Certifying the spin gap of calicene in the Pariser–Parr–Pople model

The molecule is C₈H₆, with the SMILES C1=CC(=C2C=C2)C=C1. Its eight carbons, numbered in that order, have one π orbital each, and the nine bonds are 1–2–3–4–5–6, 7–8, 1–8, 3–7 and 4–6. The Hamiltonian is H = −Σ tᵢⱼhᵢⱼ + U Σ nᵢ↑nᵢ↓ + Σ Vᵢⱼ(nᵢ − 1)(nⱼ − 1), where hᵢⱼ = Σσ (c†ᵢσ cⱼσ + h.c.) hops along a bond. The hopping tᵢⱼ is 2.6 eV on 1–2, 3–4, 5–6 and 7–8, and 2.2 eV on the other bonds, with U = 11.13 eV. The geometry is idealized as flat, with bonds of 1.4 Å, regular rings and radial bonds from the rings; 2–3–4–5 is trans. The last sum has each pair of atoms once. At r Å apart, Vᵢⱼ is the Mataga–Nishimoto form U/(1 + Ur/14.4) rounded to 0.01 eV, which at the shortest distances gives 5.35 eV at 1.40 Å, 4.05 eV at 2.265 Å and 3.80 eV at 2.495 Å.

For eight π electrons in this finite lattice model, E(S) is the lowest energy with total spin S. Which spin lies lowest, and by how much?

Bounds are rounded outwards (lower ones down, upper ones up). Gaps and percentages come from the rounded numbers.

The Hückel levels are −5.585, −4.295, −1.723, −1.509, 1.926, 2.600, 3.923 and 4.663 eV, so eight free electrons close a shell below a gap of 3.435 eV. Atom by atom, the frontier orbitals are (0.44, −0.12, −0.61, −0.15, 0.31, 0.31, −0.12, 0.44) at −1.509 eV and (0.25, −0.39, 0.05, 0.62, −0.30, −0.30, −0.39, 0.25) at 1.926 eV. The odd ring on atoms 4, 5 and 6 puts the graph outside Lieb's theorem. The table has the first four of the five possible spins.

S | multiplets | free electrons | E(S) ≤ (numerical eigenvector)
0 | 1,764 | −26.22 | −15.586
1 | 2,352 | −22.79 | −13.649
2 | 720 | −18.47 | −10.520
3 | 63 | −10.25 | −6.005

The trial states suggest Δ = E(1) − E(0) ≈ 1.937 eV, but a positive lower bound on Δ needs a lower bound on E(1) above −15.586 eV. We minimize ⟨H⟩ over moments for which ⟨A†B⟩ is a positive semidefinite matrix, and verify the dual solution in interval arithmetic. The sector enters as ⟨A†Z⟩ = 0 for Z = Σnᵢ − 8 and the total Sᶻ − S and S⁺, which annihilate a multiplet's top state. Moments are averaged over the symmetry (1↔8, 2↔7, 5↔6). Rung 0 draws A and B from 1, cᵢσ, nᵢ, nᵢ↑nᵢ↓, cᵢ↑cᵢ↓ and the spins Sᵢ, and each later rung adds a family, all together with adjoints, spin-rotated images and i ↔ j.

rung | added | moments | seconds | E(0) ≥ | E(1) ≥ | Δ ≥ | Δ ≤
0 | – | 119 and 214 | 0.3 | −24.620 | −22.405 | −6.819 | 10.971
1 | nᵢ↓cᵢ↑ on the 8 atoms | 164 and 304 | 0.3 | −17.952 | −16.205 | −0.619 | 4.303
2 | c†c and cc on all 28 pairs (the D, Q and G conditions) | 731 and 1804 | 20 | −15.879 | −13.972 | 1.614 | 2.230
3 | Sᶻᵢcⱼ↑ + S⁻ᵢcⱼ↓ on the 9 bonds | 850 and 2045 | 22 | −15.823 | −13.947 | 1.639 | 2.174
4 | nᵢcⱼ↑ on the 9 bonds | 1073 and 2501 | 36 | −15.769 | −13.917 | 1.669 | 2.120
5 | c†ⱼ↓cᵢ↑cᵢ↓ on the 9 bonds | 1393 and 3141 | 42 | −15.706 | −13.876 | 1.710 | 2.057

Rung 2 is the first to prove Δ > 0, and the last bracket is 18% as wide as the expected gap. For the other spins, rung 1 without the condition on S⁺ gives E(S) ≥ −12.633 eV for all S ≥ 2. So the ground state is a singlet, and these bounds put every other spin at least 1.710 eV higher. Here the sectors are small enough for verified Cholesky factorizations of H − E. With the numerical eigenvectors they give −15.5868 ≤ E(0) ≤ −15.5867 eV and −13.6491 ≤ E(1) ≤ −13.6490 eV, so 1.9376 ≤ Δ ≤ 1.9378 eV. The differences of each rung's two lower bounds, 1.747, 1.907, 1.876, 1.852 and 1.830 eV from rung 1 on, are only estimates. At rung 3, a rotation-invariant mixture with only ⟨S²⟩ ≥ 2 has 850 moments and gives E(1) ≥ −14.991 eV, a loss of 1.044 eV. Keeping Sᶻ = 1 but dropping the condition on S⁺ gives −13.951 eV, a loss of 0.004 eV.

Some uncertified moments at rung 5, beside the symmetry-averaged trial states', are:

moment | S = 0, optimum | S = 0, trial | S = 1, optimum | S = 1, trial
⟨Sᶻ₁⟩ | 0.000 | 0.000 | 0.100 | 0.083
⟨Sᶻ₂⟩ | 0.000 | 0.000 | 0.204 | 0.318
⟨Sᶻ₃⟩ | 0.000 | 0.000 | 0.008 | −0.108
⟨Sᶻ₄⟩ | 0.000 | 0.000 | 0.201 | 0.259
⟨Sᶻ₅⟩ | 0.000 | 0.000 | 0.092 | 0.024
⟨h₁₂⟩ | 1.533 | 1.568 | 0.958 | 0.729
⟨h₁₈⟩ | 0.749 | 0.716 | 1.102 | 1.377
⟨h₂₃⟩ | 0.695 | 0.664 | 0.854 | 0.877
⟨h₃₄⟩ | 1.439 | 1.476 | 1.060 | 1.188
⟨h₄₅⟩ | 0.613 | 0.595 | 0.604 | 0.496
⟨h₅₆⟩ | 1.606 | 1.635 | 1.347 | 1.653
electrons per orbital at −1.723 | 1.857 | 1.871 | 1.289 | 1.039
electrons per orbital at −1.509 | 1.705 | 1.700 | 1.578 | 1.830
electrons per orbital at 1.926 | 0.303 | 0.314 | 0.804 | 0.974
electrons per orbital at 2.600 | 0.108 | 0.096 | 0.282 | 0.107